Lehmann's bounds on four ¹Σg⁺ levels of C₃¹⁶⁺ (line, R = 0.3 bohr)

Two electrons move in the continuum around fixed nuclei: C(1), C(2) and C(3) lie on a line in that order, with spacing R, where R = 0.3. In atomic units Ĥ = h₁ + h₂ + 1/r₁₂, with h = −∇²/2 − 6/r_C(1) − 6/r_C(2) − 6/r_C(3). Energies omit the nuclear repulsion, 2·36/0.3 + 36/0.6 = 300. The point group is D∞h, of whose rotations about the z axis only multiples of 45° are used to sort the states. In the sector ¹Σg⁺ (totally symmetric), the levels are E₀ ≤ E₁ ≤ …, with each multiplet counted once. Enclose the lowest few together.

Energy bounds are rounded outwards (lower ones and ρ down, upper ones up), and certified gaps are rounded up. Heights above E₀ and their percentages come from the printed bounds.

The states of h below −7.7 are counted by the eigenvalues above 1 of its Birman–Schwinger kernel. Expanding that in 1950 Sturmians, with a bound on the rest, shows that eigenvalue number 31 is at most 0.958, so there are only 30: 6×σg + 4×σu + 4×πu + 2×πg + 2×δg + δu + φu. Gaussian orbitals |i⟩ approximate those, and 3×σg + 2×σu + πg + 2×πu + δg more allow for correlation. Bounds on their residuals prove h ≥ Σ eᵢ|i⟩⟨i| − 7.7(1 − P), where P projects on all 43. These are the main ones used below, with their radius about the centre of charge, their mean inverse distance from each kind of centre (which shows where they sit) and their e:

orbital | √⟨r²⟩ | ⟨1/r_C(1)⟩ | ⟨1/r_C(2)⟩ | e
1σg | 0.251 | 3.73 | 6.31 | −58.388
1σu | 0.363 | 4.53 | 3.30 | −43.706
2σg | 0.449 | 3.47 | 4.12 | −29.124
3σg | 0.62 | 2.09 | 2.06 | −21.104
4σg | 1.0 | 1.43 | 1.69 | −13.675
5σg | 1.2 | 1.17 | 1.12 | −11.254
6σg | 1.7 | 0.84 | 0.97 | −8.135

Without repulsion a configuration has its bare energy, the sum of its e. A state with an electron outside P is only known to lie above −58.388 − 7.7 = −66.088, a ceiling on every bound from these orbitals. Bazley's projection restores part of the repulsion: by Cauchy–Schwarz, 1/r₁₂ is at least the operator that is (Q r₁₂ Q)⁻¹ on a set Q of configurations and 0 elsewhere, so that replacement lowers every level.

Alone in Q, a configuration is lifted by 1/⟨r₁₂⟩, which is less than its true ⟨1/r₁₂⟩, while the others stay at their bare energies. The lowest few are:

sector | configuration | bare | ⟨r₁₂⟩ | bare + 1/⟨r₁₂⟩ | ⟨1/r₁₂⟩
¹Σg⁺ | (1σg)² | −58.388 − 58.388 = −116.776 | 0.3207 | −113.66 | 4.14
¹Σg⁺ | 1σg 2σg | −58.388 − 29.124 = −87.512 | 0.4473 | −85.28 | 3.54
¹Σg⁺ | (1σu)² | −43.706 − 43.706 = −87.412 | 0.4570 | −85.22 | 3.26
¹Σg⁺ | 1σg 3σg | −58.388 − 21.104 = −79.492 | 0.6215 | −77.88 | 2.06
¹Σg⁺ | 1σg 4σg | −58.388 − 13.675 = −72.063 | 0.9559 | −71.02 | 1.48
¹Σg⁺ | 1σg 5σg | −58.388 − 11.254 = −69.642 | 1.148 | −68.77 | 1.13
¹Σg⁺ | 1σg 6σg | −58.388 − 8.135 = −66.523 | 1.621 | −65.91 | 0.875

That projection supplies a ρ ≤ Eₙ. Take the lowest n Ritz functions ψ of K correlated Gaussians, with upper bounds λ and residuals r = (Ĥ − λ)ψ. If their matrix of (Ĥ − x)(Ĥ − ρ) has k negative eigenvalues, then at least k levels lie between x and ρ, so Eₙ₋ₖ > x. That is Lehmann's bound. Even with half its kinetic energy, h is certified to stay above −79. So with T the electrons' kinetic energy and any s > 0, Ĥ + c ≥ (T + s)/2 for c = 158 + s/2. Dividing the product by Ĥ + c gives a weighted bound, in which (ρ + c)μ takes the place of ‖r‖² when x is near λ, for a certified μ ≥ 2⟨r|(T + s)⁻¹|r⟩. For comparison, "one by one" estimates the gap from applying that to single functions from the top down, each taking as its ρ the better of the result for the level above and Bazley's bound on it.

¹Σg⁺ has 9·10/2 (σg⊗σg) + 6·7/2 (σu⊗σu) + 6·7/2 (πu⊗πu) + 3·4/2 (πg⊗πg) + 3·4/2 (δg⊗δg) + 1·2/2 (δu⊗δu) + 1·2/2 (φu⊗φu) = 101 configurations. With Q made from the lowest orbitals:

orbitals | size of Q | E₀ ≥ | E₁ ≥ | E₂ ≥ | E₃ ≥ | E₄ ≥
1 | 1 | −113.658 | −87.512 | −87.412 | −79.492 | −72.063
2 | 2 | −113.531 | −87.512 | −85.116 | −79.492 | −72.063
3 | 4 | −113.380 | −85.481 | −84.343 | −79.492 | −72.063
5 | 5 | −113.349 | −85.480 | −84.338 | −79.492 | −72.063
8 | 9 | −113.325 | −85.477 | −84.269 | −77.806 | −72.063
13 | 14 | −113.298 | −85.441 | −84.257 | −77.793 | −72.063
18 | 29 | −113.267 | −85.393 | −84.148 | −77.719 | −70.925
30 | 49 | −113.245 | −85.367 | −84.114 | −77.713 | −70.865
36 | 69 | −113.194 | −85.311 | −83.948 | −77.607 | −70.856
43 | 101 | −112.987 | −85.138 | −83.659 | −77.537 | −70.691

Take n = 4, ρ = −70.7, s = 50 and c = 183. In brackets is each Ritz value's gap to its weighted lower bound, with both rounded outwards:

K | λ₀ | λ₁ | λ₂ | λ₃ | seconds
8 | −111.859 (22.726) | −83.699 (32.788) | −81.836 (20.755) | −74.462 (25.134) | 0.2
16 | −112.471 (1.614) | −84.507 (7.146) | −82.884 (8.526) | −76.945 (11.306) | 0.5
32 | −112.681 (0.378) | −84.889 (1.582) | −83.245 (1.830) | −77.365 (2.518) | 1.2
64 | −112.731 (0.049) | −84.967 (0.224) | −83.326 (0.248) | −77.444 (0.521) | 3.8
128 | −112.7379 (0.0051) | −84.978 (0.021) | −83.337 (0.025) | −77.457 (0.061) | 13
256 | −112.73861 (0.00046) | −84.9790 (0.0021) | −83.3380 (0.0026) | −77.4587 (0.0048) | 47

At K = 256, the certified gaps compare with the estimates from the matrix's diagonal alone:

level | ‖r‖²/(ρ − λ) | unweighted gap | μ(ρ + c)/(ρ − λ) | weighted gap | one by one
E₀ | 25.0/42.03861 ≈ 0.59 | 0.60 | 0.000168·112.3/42.03861 ≈ 0.00045 | 0.00046 | 0.00059
E₁ | 23.9/14.2790 ≈ 1.7 | 1.8 | 0.000244·112.3/14.2790 ≈ 0.0019 | 0.0021 | 0.015
E₂ | 25.2/12.6380 ≈ 2.0 | 2.0 | 0.000286·112.3/12.6380 ≈ 0.0025 | 0.0026 | 0.0051
E₃ | 25.3/6.7587 ≈ 3.7 | 3.8 | 0.000283·112.3/6.7587 ≈ 0.0047 | 0.0048 | 0.0047

level | leading configurations (uncertified) | best enclosure | height above E₀
E₀ | (1σg)² over 99% | [−112.73907, −112.73861] | —
E₁ | (1σu)² 55%, 1σg 2σg 44% | [−84.9811, −84.9790] | [27.75751, 27.76007] (±0.0046%)
E₂ | 1σg 2σg 54%, (1σu)² 44% | [−83.3406, −83.3380] | [29.39801, 29.40107] (±0.0052%)
E₃ | 1σg 3σg 99% | [−77.4635, −77.4587] | [35.27511, 35.28037] (±0.0075%)